Which of P, Q, G, T1 and T2 are needed: 8 electrons in 8 orbitals of Ti(CH₃)(OH)₂⁺

Ti(CH₃)(OH)₂⁺, trigonal planar at the metal. Bond lengths in Å: Ti–O6, Ti–O8 1.79; O8–H9 0.96. We keep 8 electrons in 8 localized RHF/def2-SVP orbitals, and freeze the other 40. Filled in the mean field: 1 = σ(O8–H9), 2 = σ(Ti–O6), 3 = σ(Ti–O8), 4 = p(O8). Empty: 5 = sd(Ti), 6 = σ*(Ti–O6), 7 = σ*(Ti–O8), 8 = σ*(O8–H9).

H = Σ h_pq E_pq + ½ Σ (pq|rs)(E_pq E_rs − δ_qr E_ps), where E_pq = a_p†a_q + b_p†b_q, and a and b annihilate up and down electrons. Our bounds are for this finite model, defined by these rounded integrals, with h_pq = h_qp, (pq|rs) = (qp|rs) = (rs|pq) and all others zero. Repulsion integrals under 15 were replaced by their mean field. All energies are in millihartree.
h11 = −4674, h22 = −3037, h33 = −4605, h44 = −4214, h55 = −2379, h66 = −2552, h77 = −2827, h88 = −3196, h12 = −1, h13 = −275, h14 = 2, h15 = 20, h18 = −642, h23 = −20, h24 = −16, h25 = 15, h26 = −69, h34 = −2, h35 = 15, h37 = 525, h38 = −42, h46 = 247, h56 = 151, h57 = 151, h58 = 33, h67 = 51, h68 = 35, h78 = 48
(11|11) = 844, (11|22) = 180, (11|33) = 581, (11|44) = 616, (11|55) = 228, (11|66) = 249, (11|77) = 313, (11|88) = 706, (22|22) = 790, (22|33) = 236, (22|44) = 203, (22|55) = 305, (22|66) = 440, (22|77) = 347, (22|88) = 167, (33|33) = 790, (33|44) = 637, (33|55) = 305, (33|66) = 347, (33|77) = 440, (33|88) = 495, (44|44) = 690, (44|55) = 255, (44|66) = 291, (44|77) = 354, (44|88) = 521, (55|55) = 383, (55|66) = 392, (55|77) = 392, (55|88) = 210, (66|66) = 509, (66|77) = 461, (66|88) = 225, (77|77) = 509, (77|88) = 277, (88|88) = 686
(13|13) = 40, (14|14) = 54, (18|18) = 172, (26|26) = 95, (34|34) = 61, (37|37) = 95, (38|38) = 23, (46|46) = 22, (48|48) = 22, (56|56) = 31, (57|57) = 31, (67|67) = 19
(11|13) = 24, (11|15) = −20, (11|18) = 99, (11|26) = 25, (11|37) = −127, (11|38) = 21, (11|46) = −67, (22|25) = −15, (22|26) = −137, (22|37) = 46, (22|46) = 23, (22|56) = −29, (22|57) = −27, (33|13) = 42, (33|18) = 145, (33|26) = 46, (33|35) = −15, (33|37) = −137, (33|46) = −45, (33|56) = −27, (33|57) = −29, (44|13) = 20, (44|18) = 151, (44|26) = 32, (44|37) = −130, (44|46) = −69, (55|18) = 20, (55|26) = 52, (55|37) = 52, (55|46) = 23, (55|56) = −56, (55|57) = −56, (55|67) = −23, (66|17) = −17, (66|18) = 32, (66|25) = −23, (66|26) = 40, (66|35) = −17, (66|37) = 63, (66|46) = 35, (66|56) = −75, (66|57) = −66, (66|67) = −38, (77|17) = −18, (77|18) = 57, (77|25) = −17, (77|26) = 63, (77|35) = −23, (77|37) = 40, (77|46) = 16, (77|56) = −66, (77|57) = −75, (77|67) = −38, (88|15) = −17, (88|26) = 21, (88|37) = −104, (88|38) = 19, (88|46) = −54
(13|17) = −16, (13|38) = 22, (14|34) = 27, (14|48) = 27, (18|37) = −52, (18|46) = −25, (26|37) = 15, (26|56) = −24, (26|57) = −20, (34|47) = −17, (37|46) = 35, (37|56) = −20, (37|57) = −24, (56|57) = 19

We want the energy E of the lowest singlet to within 0.7. In which order should the standard conditions be added, and which make others redundant? The variational 2-RDM (two-electron reduced density matrix) lower bound, or bootstrap, is a semidefinite program. Its unknowns are the one- and two-body moments (expectation values), and it minimizes ⟨H⟩ under conditions that the true state meets. The moments that it finds, the minimizer, need not be those of any state. They can be taken real, and averaged over spin rotations. They obey the sum rules ⟨N⟩ = 8, ⟨E_pq N⟩ = 8⟨E_pq⟩ and ⟨S²⟩ = 0, with ⟨b_p†a_q S₊⟩ = 0 since S₊ = Σ a_p†b_p annihilates a singlet. The usual conditions are ⟨O†O⟩ ≥ 0 for every O that removes two electrons (the P condition), adds two (Q) or moves one (G), and each splits into a singlet and a triplet block by the spin of O. We start with P alone. We leave aside doublet T2, which is by far the largest block. At each step we try several further conditions, and keep the cheapest that meets the target, or else the cheapest that gains at least half as much as the best.

For orbital 1, say, α1 = a1†a1, β1 = b1†b1, α1′ = 1 − α1, n1 = E11, m1 = 2 − n1, S1 is its spin, and z1, s1 and d1 project on zero, single and double occupation. A configuration lists the number of electrons in each orbital. The upper bound comes from a truncated configuration-interaction (CI) trial state, here multireference CISD (up to two electrons moved from 22220000, 02220002 or 22020020), at −20479.654. Its main configurations, with their weights rounded down, are 22220000 97.7%, 02220002 0.62%, 22020020 0.33%, 20220200 0.32%, 22110110 0.23%, 12120011 0.20%. We build several such states with the help of full CI, which is affordable here, and pick one with a small error. Full CI also guides the search, by showing how much is left to gain. Numbers are computed in floating point unless they are called proved. Proved bounds are rounded outwards. Unproved energies and gains can be off by 1 in their last digit, as we round them so that they add up. Working uses the printed numbers, an expectation value given without working uses the unrounded moments, and a 0 may be a small number rounded.

Step 1. P alone gives −27357.614, which leaves a gap of 6877.960. We show a few of the moments, rounded, in units of 10⁻³. We mostly pick ones that differ a lot from the trial state's, or that a test below depends on.
moment | meaning | trial state | minimizer
m2 | holes in σ(Ti–O6) | 7 | −1952
m4 | holes in p(O8) | 5 | 2000
z2 | σ(Ti–O6) empty | 3 | −2952
m1m2 | holes in σ(O8–H9) times holes in σ(Ti–O6) | 0 | 10173
S1·S2 | spin correlation of σ(O8–H9) and σ(Ti–O6) | 0 | −2121
E31 | an electron from σ(O8–H9) to σ(Ti–O8) | 4 | 1403
E81 | an electron from σ(O8–H9) to σ*(O8–H9) | −5 | 1078
Against the trial state, the minimizer changes the terms of H that move no electrons by −4326.68. Among the others, it saves most on moving an electron from σ(O8–H9) to σ*(O8–H9) (−1378.62), then an electron from σ(O8–H9) to σ(Ti–O8) (−769.77).

To find the numbered tests, we scan thousands of simple inequalities at the minimizer, and pick a few that it breaks, favouring short ones with a large estimated gain.

(1) This tests a diagonal element of G on σ(Ti–O6), with u = α2′.
⟨u†u⟩ = ⟨α2′⟩ = ⟨½ m2⟩ = ½(−1952) = −976, which is impossible. The trial state gives 3.7.

Erdahl's T1 condition is ⟨O†O + OO†⟩ ≥ 0 for any sum O of products of three annihilators. The three-body terms cancel. T2 is like T1, but for products of a creator followed by two annihilators. Doublet or quartet limits O to that spin.
A condition's cost is its number of Lagrange multipliers: one for an equation or inequality, and r(r + 1)/2 for each spin block with r rows, which makes 6304 for P, Q and G. Its least eigenvalue is that of its matrix at the current minimizer, in the moments' units, with a row for each distinct product of operators. Its gain is the rise in the bound when we add it and solve again.
condition | cost | least eigenvalue | gain
singlet Q | 666 | −2998 | 5581.954
triplet Q | 406 | −1000 | 4761.840
singlet G | 2080 | −11995 | 6850.851
triplet G | 2080 | −5997 | 5855.323
doublet T1 | 14196 | −2999 | 5797.329
quartet T1 | 1596 | −1000 | 4384.224
quartet T2 | 25200 | −5997 | 5723.202
We keep triplet Q, and the gap falls to 2116.120.

Step 2.
moment | meaning | trial state | minimizer
z1 | σ(O8–H9) empty | 6 | −907
z2 | σ(Ti–O6) empty | 3 | −913
S1·S3 | spin correlation of σ(O8–H9) and σ(Ti–O8) | 0 | −924
S2·S3 | spin correlation of σ(Ti–O6) and σ(Ti–O8) | 0 | −956
E73 | an electron from σ(Ti–O8) to σ*(Ti–O8) | 35 | 82
With K = n5 + n6 + n7 + n8 electrons excited, ⟨K(K − 1)⟩/⟨K⟩ would be 1 for double excitations alone. It is 0.96 in the trial state and 1.21 in the minimizer, whose excitations come in larger bunches.

(2) This tests a diagonal element of T1 on σ(O8–H9) and σ*(O8–H9), with u = a1b1a8, writing (u,v) for ⟨u†v + vu†⟩.
(u,u) = ⟨α1β1α8 + α1′β1′α8′⟩ = ⟨½ n8 + z1 − ½ m1n8⟩ = ½(196) + (−907) − ½(231) = −924.5, which is impossible. The trial state gives 0.3.

(3) X = α6 − α2′ − β2′ takes integer values, so X(X − 1) ≥ 0.
⟨½X(X − 1)⟩ = ⟨α2′ + β2′ + α2′β2′ − α2′α6 − β2′α6⟩ = 43 + 43 + (−913) − 43 − 95 = −965, which is impossible. The trial state gives 3.7.

condition | cost | least eigenvalue | gain
singlet Q | 666 | −957 | 1428.003
singlet G | 2080 | −2044 | 2094.795
triplet G | 2080 | −1391 | 1453.362
doublet T1 | 14196 | −978 | 2060.550
quartet T1 | 1596 | −126 | 59.687
quartet T2 | 25200 | −1584 | 1987.557
The last addition has cut the gain of quartet T1 from 4384.224 to 59.687. We keep singlet Q, and the gap falls to 688.117.

Step 3.
moment | meaning | trial state | minimizer
m1n8 | holes in σ(O8–H9) times electrons in σ*(O8–H9) | 28 | 1995
S1·S7 | spin correlation of σ(O8–H9) and σ*(Ti–O8) | 0 | −757
S6·S8 | spin correlation of σ*(Ti–O6) and σ*(O8–H9) | 0 | −751
E73 | an electron from σ(Ti–O8) to σ*(Ti–O8) | 35 | 0
E62m1 | an electron from σ(Ti–O6) to σ*(Ti–O6), times holes in σ(O8–H9) | 0 | −2030
⟨K(K − 1)⟩/⟨K⟩ is 2.86, against 0.96 in the trial state.

(4) This tests a diagonal element of T1 on σ(O8–H9) and σ*(O8–H9), with u = a1a8b8.
(u,u) = ⟨α1α8β8 + α1′α8′β8′⟩ = ⟨½ m1 + d8 − ½ m1n8⟩ = ½(1000) + 2 − ½(1995) = −495.5, which is impossible. The trial state gives 0.5.

(5) This tests the amplitude for moving an electron from σ(Ti–O6) to σ*(Ti–O6) with the T2 operators u = b2†a1a8 and v = b6†a1a8.
(u,u) = ⟨α1β2′α8 + α1′β2α8′⟩ = ⟨½ m1 − ¼ m1m2 − ¼ m1n8 + ¼ m2n8 + ⅓ S1·S2 + ⅓ S1·S8 + ⅓ S2·S8⟩ = ½(1000) − ¼(2543) − ¼(1995) + ¼(151) + ⅓(−116) + ⅓(−1) + ⅓(−377) ≈ −761, which is already impossible
(v,v) = ⟨α1β6′α8 + α1′β6α8′⟩ = ⟨½ n8 + ¼ m1n6 − ¼ m1n8 − ¼ n6n8 + ⅓ S1·S6 + ⅓ S1·S8 + ⅓ S6·S8⟩ = ½(1000) + ¼(11) − ¼(1995) − ¼(1009) + ⅓(464) + ⅓(−1) + ⅓(−751) ≈ −344, which is already impossible
(u,v) = ⟨b6†b2α1′ − b6†b2α8⟩ = ⟨⅓ E62m1 − ⅓ E62n8 − ⅙ E61E12 − ⅙ E82E68⟩ = ⅓(−2030) − ⅓(995) − ⅙(−1713) − ⅙(838) = −862.5
For O = u + v, (O,O) = −761 + (−344) + 2(−862.5) = −2830, which is impossible. The trial state gives 0.5.

condition | cost | least eigenvalue | gain
singlet G | 2080 | −2998 | 679.859
triplet G | 2080 | −1498 | 284.580
doublet T1 | 14196 | −500 | 659.253
quartet T1 | 1596 | −500 | 621.210
quartet T2 | 25200 | −1500 | 659.473
The last addition has raised the gain of quartet T1 from 59.687 to 621.210. We keep quartet T1, and the gap falls to 66.907.

Step 4.
moment | meaning | trial state | minimizer
d8 | σ*(O8–H9) doubly occupied | 7 | 23
m4 | holes in p(O8) | 5 | 67
S4·S5 | spin correlation of p(O8) and sd(Ti) | 0 | −50
S4·S8 | spin correlation of p(O8) and σ*(O8–H9) | 0 | 12
E81E73 | electrons from σ(O8–H9) to σ*(O8–H9) and from σ(Ti–O8) to σ*(Ti–O8) | 91 | 445
Against the trial state, the minimizer changes the terms of H that move no electrons by +114.21. Among the others, it saves most on moving two electrons from σ(O8–H9) and σ(Ti–O8) to σ*(Ti–O8) and σ*(O8–H9) (−36.87), then an electron from σ(Ti–O8) to σ*(Ti–O8) (−24.86), then a pair from σ(O8–H9) to σ*(O8–H9) (−23.69).
⟨K(K − 1)⟩/⟨K⟩ is 2.63, against 0.96 in the trial state.

(6) W = S6·S8 − 3 S4·S8 vanishes unless σ*(O8–H9) has an unpaired electron. If only orbital 6 has one too, W ≥ −¾, and if only 4 has, W ≥ −¾. If both have, W is −½ in the quartet and ½ ± ½√13 in the doublets. So, rounding down, W ≥ −(11/8) s8.
⟨(11/8) s8 + S6·S8 − 3 S4·S8⟩ = (11/8)(7) + (−13) − 3(12) ≈ −39, which is impossible. The trial state gives 3.9.

(7) This tests the amplitude for moving two electrons from σ(O8–H9) and σ(Ti–O8) to σ*(Ti–O8) and σ*(O8–H9) with the T1 operators u = a1a3b8, v = b1a3a8 and w = a7a8b8.
(u,u) = ⟨α1α3β8 + α1′α3′β8′⟩ = ⟨½ n8 + ¼ m1m3 − ¼ m1n8 − ¼ m3n8 + ⅓ S1·S3 − ⅓ S1·S8 − ⅓ S3·S8⟩ = ½(53) + ¼(58) − ¼(91) − ¼(70) + ⅓(−4) − ⅓(0) − ⅓(5) = −2.25, which is already impossible
(v,v) = ⟨β1α3α8 + β1′α3′α8′⟩ = ⟨½ n8 + ¼ m1m3 − ¼ m1n8 − ¼ m3n8 − ⅓ S1·S3 − ⅓ S1·S8 + ⅓ S3·S8⟩ = ½(53) + ¼(58) − ¼(91) − ¼(70) − ⅓(−4) − ⅓(0) + ⅓(5) = 3.75
(w,w) = ⟨α7α8β8 + α7′α8′β8′⟩ = ⟨1 − ½ n7 − n8 + d8 + ½ n7n8⟩ = 1000 − ½(56) − 53 + 23 + ½(65) = 974.5
(u,v) = ⟨−a1†b8†b1a8⟩ = ⟨⅔ S1·S8⟩ = ⅔(0) = 0
(u,w) = ⟨a7†a8†a3a1⟩ = ⟨⅙ E71E83 − ⅙ E81E73⟩ = ⅙(−189) − ⅙(445) ≈ −106
(v,w) = ⟨a7†b8†b1a3⟩ = ⟨⅙ E71E83 + ⅓ E81E73⟩ = ⅙(−189) + ⅓(445) ≈ 117
For O = 6u − 5v + w, (O,O) = 36(−2.25) + 25(3.75) + 974.5 − 60(0) + 12(−106) − 10(117) ≈ −1455, which is impossible. The trial state gives 667.

condition | cost | least eigenvalue | gain
singlet G | 2080 | −180 | 62.818
triplet G | 2080 | −24 | 6.785
doublet T1 | 14196 | −42 | 38.360
quartet T2 | 25200 | −50 | 38.888
We keep singlet G, and the gap falls to 4.089.

Step 5. The unit is now 10⁻⁴.
moment | meaning | trial state | minimizer
n5 | electrons in sd(Ti) | 4 | 70
z3 | σ(Ti–O8) empty | 37 | 56
m2n8 | holes in σ(Ti–O6) times electrons in σ*(O8–H9) | 1 | 131
m3n8 | holes in σ(Ti–O8) times electrons in σ*(O8–H9) | 31 | 118
E62² | a pair from σ(Ti–O6) to σ*(Ti–O6) | −1134 | −1407
⟨K(K − 1)⟩/⟨K⟩ is 2.24, against 0.96 in the trial state.

(8) This tests the spins and occupations of σ(O8–H9), σ(Ti–O8) and σ*(O8–H9) with the T1 operators u = a1b3a8, v = a1a3b8 and w = b1a3a8.
(u,u) = ⟨α1β3α8 + α1′β3′α8′⟩ = ⟨½ n8 + ¼ m1m3 − ¼ m1n8 − ¼ m3n8 − ⅓ S1·S3 + ⅓ S1·S8 − ⅓ S3·S8⟩ = −15, which is already impossible
(v,v) = ⟨α1α3β8 + α1′α3′β8′⟩ = ⟨½ n8 + ¼ m1m3 − ¼ m1n8 − ¼ m3n8 + ⅓ S1·S3 − ⅓ S1·S8 − ⅓ S3·S8⟩ = 9
(w,w) = ⟨β1α3α8 + β1′α3′α8′⟩ = ⟨½ n8 + ¼ m1m3 − ¼ m1n8 − ¼ m3n8 − ⅓ S1·S3 − ⅓ S1·S8 + ⅓ S3·S8⟩ = 22
(u,v) = ⟨−a3†b8†b3a8⟩ = ⟨⅔ S3·S8⟩ = 14
(u,w) = ⟨−a1†b3†b1a3⟩ = ⟨⅔ S1·S3⟩ = 1
(v,w) = ⟨−a1†b8†b1a8⟩ = ⟨⅔ S1·S8⟩ = −23
For O = 3u − 2v − w, (O,O) = 9(−15) + 4(9) + 22 − 12(14) − 6(1) + 4(−23) = −343, which is impossible. The trial state gives 61.

(9) This tests the spins and occupations of σ(Ti–O8), σ*(Ti–O8) and σ*(O8–H9) with the T2 operators u = b3†a3a7 and v = b8†a7a8.
(u,u) = ⟨α3β3′α7 + α3′β3α7′⟩ = ⟨½ m3 − z3 + ⅔ S3·S7⟩ = ½(154) − 56 + ⅔(−70) ≈ −25.7, which is already impossible
(v,v) = ⟨α7α8β8′ + α7′α8′β8⟩ = ⟨½ n8 − d8 + ⅔ S7·S8⟩ = ½(169) − 84 + ⅔(3) = 2.5
(u,v) = ⟨a3†b8†b3a8⟩ = ⟨−⅔ S3·S8⟩ = −⅔(21) = −14
For O = 2u + v, (O,O) = 4(−25.7) + 2.5 + 4(−14) ≈ −156, which is impossible. The trial state gives 25.5.

condition | cost | least eigenvalue | gain
triplet G | 2080 | −45 | 2.017
doublet T1 | 14196 | −35 | 2.876
quartet T2 | 25200 | −55 | 3.013
We keep triplet G, and the gap falls to 2.072.

We stop here, at our limit of five steps.

The bound falls short of the target.

T2′ extends T2 by letting each of its two squares add its own single annihilators, on any of the same orbitals, to O.
We are left with singlet P, triplet P, triplet Q, singlet Q, quartet T1, singlet G and triplet G, which cost 7900 and leave 2.072. For comparison, P, Q and G leave 3.817, and all nine blocks leave 0.878. Adding all of T2′ to those, at a cost of 164856, would leave 0.327.

For the conditions that we kept, the Lagrange multipliers write H as a constant plus terms with nonnegative expectation values (a sum-of-squares certificate, too long to print). Rounding them and the trial state, checking in exact arithmetic and rounding the result outwards proves −20481.726 ≤ E ≤ −20479.653.
Evaluating the certificate in the trial state shows where the remaining gap is, rounded so as to add up: 0.226 in singlet P, 0.010 in triplet P, 0.034 in triplet Q, 0.267 in singlet Q, 0.329 in quartet T1, 0.941 in singlet G and 0.265 in triplet G. Full CI gives −20479.928, so 0.274 of the gap is the trial state's own error.